Classical Heisenberg spins on the bcc lattice, with J₁, J₂, J₃, J₄ and J₆

The infinite bcc lattice consists of the integer points (x, y, z) with all three coordinates even or all odd, with metric R² = x² + y² + z². Each site has a classical unit vector S in three dimensions, and H = Σ J Sᵢ·Sⱼ, counting each pair once, with couplings labelled by symmetry class.

class | R² | example | pairs per site
1 | 3 | (0,0,0) to (1,1,1) | 4
2 | 4 | (0,0,0) to (2,0,0) | 3
3 | 8 | (0,0,0) to (2,2,0) | 6
4 | 11 | (0,0,0) to (3,1,1) | 12
6 | 16 | (0,0,0) to (4,0,0) | 3

Bound the ground-state energy per site, E₀, for (J₁, J₂, J₃, J₄, J₆) = (5, −1, 1, −1, −1), (−12, 9, −10, −4, −3), (10, −8, −2, −2, 7) and (3, −1, −1, −1, −1).

Decimal bounds are rounded outwards (lower ones down, upper ones up). The field that saturates the spins is rounded up, and gaps come from the printed bounds.

The Luttinger–Tisza method relaxes |S| = 1 on every site to ⟨|S|²⟩ = 1 on average. The energy is then a quadratic form in Fourier modes, so E₀ ≥ min λ(k), where λ is Λ = ½ Σ J e^(ik·r), summed over the separations r. Here k·r = ux + vy + wz.
Λ = 4J₁ cos u cos v cos w + J₂(cos 2u + cos 2v + cos 2w) + 2J₃(cos 2u cos 2v + cos 2u cos 2w + cos 2v cos 2w) + 4J₄(cos 3u cos v cos w + cos u cos 3v cos w + cos u cos v cos 3w) + J₆(cos 4u + cos 4v + cos 4w)

Symmetric points of the zone give:
k₁ = (0°, 0°, 0°): 4J₁ + 3J₂ + 6J₃ + 12J₄ + 3J₆
k₂ = (180°, 0°, 0°): 3J₂ + 6J₃ + 3J₆ − 4J₁ − 12J₄
k₃ = (90°, 90°, 0°): 3J₆ − J₂ − 2J₃
k₄ = (90°, 90°, 90°): 6J₃ + 3J₆ − 3J₂

For (5, −1, 1, −1, −1), in terms of each class's mean C = ⟨Sᵢ·Sⱼ⟩, the energy per site is E = 20C₁ − 3C₂ + 6C₃ − 12C₄ − 3C₆ ≥ −44. A squared sum of the spins a, b, c, … of a cluster is never negative, and averaging it over the cluster's symmetry images constrains these means. Brackets give the classes of its pairs. Elaborate squares can do better than simple ones, but are listed only where they match the best bound from λ.
On the 6-site cluster a (0,0,0), b (0,2,0), c (−1,1,1), d (1,1,1), e (3,1,1), f (0,0,2) [ac, ad, bc, bd, cf, df in class 1; ab, af, cd, de in 2; bf in 3; ae, be, ef in 4; ce in 6], ⟨|a + b + c + d − e + f|²⟩ = 6 + 12C₁ + 4C₂ + 2C₃ − 6C₄ − 2C₆, so L₁ = 3 + 6C₁ + 2C₂ + C₃ − 3C₄ − C₆ ≥ 0.
On the 5-site cluster a (0,0,0), b (1,1,1), c (3,1,1), d (1,3,1), e (0,0,2) [ab, be in 1; ae, bc, bd in 2; cd in 3; ac, ad, ce, de in 4], ⟨|a + 2b − c − d + e|²⟩ = 8 + 8C₁ − 6C₂ + 2C₃ − 8C₄, so L₂ = 4 + 4C₁ − 3C₂ + C₃ − 4C₄ ≥ 0.
On the centred tetrahedron a (0,0,0), b (2,2,0), c (1,1,1), d (2,0,2), e (0,2,2) [ac, bc, cd, ce in 1; ab, ad, ae, bd, be, de in 3], ⟨|a + b + 2c + d + e|²⟩ = 8 + 16C₁ + 12C₃, so L₃ = 2 + 4C₁ + 3C₃ ≥ 0.
On a (0,0,−2), b (0,−2,0), c (−2,0,0), d (0,0,0), e (1,1,1) [de in 1; ad, bd, cd in 2; ab, ac, bc in 3; ae, be, ce in 4], ⟨|2d + e − a − b − c|²⟩ = 8 + 4C₁ − 12C₂ + 6C₃ − 6C₄, so L₄ = 4 + 2C₁ − 6C₂ + 3C₃ − 3C₄ ≥ 0.
On a (1,−1,−1), b (−2,0,0), c (0,0,0), d (2,0,0), e (1,1,1) [ac, ad, ce, de in 1; bc, cd in 2; ae in 3; ab, be in 4; bd in 6], L₅ = ⟨|a − b + c + d + e|²⟩ = 5 + 8C₁ + 2C₃ − 4C₄ − 2C₆ ≥ 0. So E + 14 = L₁ + L₂ + (1/3)L₃ + (1/3)L₄ + L₅ ≥ 0.
In floating point, λ = 8, −8, −4, 6 at the symmetric points. A numerical search suggests the line k = (q, 0, 0). Along it, with t = cos q, λ = −8t⁴ − 16t³ + 14t² + 24t − 6, which is least at t = −0.5385. The least found is −13.0385, at k = (122.6°, 0°, 0°). A grid of N steps along each reciprocal period misses at most B(2π/N)²/8, where B sums bounds on Λ's second derivatives in those phases. With B = 150, the grids N = 8, 64, 8192 (refined only where needed, in interval arithmetic) have the least λ = −12.3137, −13.0309, −13.03848, and so prove E₀ ≥ −23.9, −13.22, −13.0385, in 0.6 s.
Coplanar spins at azimuth k·r on the site at r, with k = (122.6°, 0°, 0°), all at polar angle 90° (as whenever none is given), have C = (−0.53877, 0.52685, 0.05370, −0.02893, 0.45063) and E ≤ −13.0384. So −13.0385 ≤ E₀ ≤ −13.0384. Relative to the size of the upper bound, the gaps were 237% (bonds), 7.4% (squares) and 0.00077% (Luttinger–Tisza, all from the grid and rounding). The lower bound used only ⟨|S|²⟩ = 1, so it holds for every mode. The uniform mode has eigenvalue 8, so at magnetization M, E ≥ −13.0385 + 21.0385M², and a field h ≥ 42.08, which adds −hM, saturates the spins.

For (−12, 9, −10, −4, −3), E = −48C₁ + 27C₂ − 60C₃ − 48C₄ − 9C₆ ≥ −192.
On the tetrahedron a (0,0,0), b (0,2,0), c (1,1,1), d (3,1,1) [ac, bc in 1; ab, cd in 2; ad, bd in 4], ⟨|c + d − a − b|²⟩ = 4 − 4C₁ + 4C₂ − 4C₄, so L₆ = 1 − C₁ + C₂ − C₄ ≥ 0. So E + 138 = 27L₆ + 21(1 − C₁) + 60(1 − C₃) + 21(1 − C₄) + 9(1 − C₆) ≥ 0.
Here λ = −138, 54, 2, −96 at the symmetric points. The least found is −138, at k₁.
Collinear spins with k = (0°, 0°, 0°) have C = (1, 1, 1, 1, 1) and E = −138. So E₀ = −138. The gaps were 39% (bonds) and 0 (squares).

For (10, −8, −2, −2, 7), E = 40C₁ − 24C₂ − 12C₃ − 24C₄ + 21C₆ ≥ −121.
On a (1,1,−1), b (−2,0,0), c (2,0,0), d (0,2,0), e (1,1,1) [ac, ad, ce, de in 1; ae in 2; bd, cd in 3; ab, be in 4; bc in 6], ⟨|a + b + 2c + d + e|²⟩ = 8 + 12C₁ + 2C₂ + 6C₃ + 4C₄ + 4C₆, so L₇ = 4 + 6C₁ + C₂ + 3C₃ + 2C₄ + 2C₆ ≥ 0.
On (−2,0,0), (0,0,0), (2,0,0) [ab, bc in 2; ac in 6], L₈ = ⟨|a − b + c|²⟩ = 3 − 4C₂ + 2C₆ ≥ 0.
On the sites of L₂, L₉ = ⟨|a + b − c − d + e|²⟩ = 5 + 4C₁ − 2C₂ + 2C₃ − 8C₄ ≥ 0.
On the square a (0,−2,0), b (−2,0,0), c (2,0,0), d (0,2,0) [ab, ac, bd, cd in 3; ad, bc in 6], ⟨|a − b − c + d|²⟩ = 4 − 8C₃ + 4C₆, so L₁₀ = 1 − 2C₃ + C₆ ≥ 0. So E + 3253/60 = (91/15)L₂ + (34/15)L₇ + (7/4)L₈ + (8/15)L₉ + (389/30)L₁₀ ≥ 0.
Here λ = 1, −31, 33, 33 at the symmetric points. A numerical search suggests the line k = (180° − q, q, q). Along it, with t = cos q, λ = 96t⁵ + 120t⁴ − 112t³ − 168t² + 33, which is least at t = 0.8367. The least found is −52.0377, at k = (146.8°, 33.2°, 33.2°). With B = 456, the grids N = 8, 64, 8192 have the least λ = −45.2843, −52.0212, −52.03765, and so prove E₀ ≥ −80.5, −52.58, −52.0377, in 0.3 s.
Coplanar spins with k = (146.8°, 33.2°, 33.2°) have C = (−0.58588, 0.40035, 0.16028, 0.11677, −0.67944) and E ≤ −52.0376. So −52.0377 ≤ E₀ ≤ −52.0376. The gaps were 133% (bonds), 4.2% (squares) and 0.00019% (Luttinger–Tisza, all from the grid and rounding).

For (3, −1, −1, −1, −1), E = 12C₁ − 3C₂ − 6C₃ − 12C₄ − 3C₆ ≥ −36.
On the rectangle a (2,0,0), b (0,2,0), c (1,−1,1), d (−1,1,1) [ac, bd in 1; ab, cd in 3; ad, bc in 4], ⟨|b + d − a − c|²⟩ = 4 + 4C₁ − 4C₃ − 4C₄, so L₁₁ = 1 + C₁ − C₃ − C₄ ≥ 0.
On a (0,0,0), b (2,0,0), c (−1,1,1), d (3,1,1) [ac, bd in 1; ab in 2; ad, bc in 4; cd in 6], ⟨|b + d − a − c|²⟩ = 4 + 4C₁ − 2C₂ − 4C₄ − 2C₆, so L₁₂ = 2 + 2C₁ − C₂ − 2C₄ − C₆ ≥ 0. So E + 12 = 6L₁₁ + 3L₁₂ ≥ 0.
Here λ = −12, −12, 0, −6 at the symmetric points. The least found is −12, at k₁ and k₂.
Collinear spins with k = (0°, 0°, 0°) have C = (1, 1, 1, 1, 1) and E = −12. So E₀ = −12. The gaps were 200% (bonds) and 0 (squares).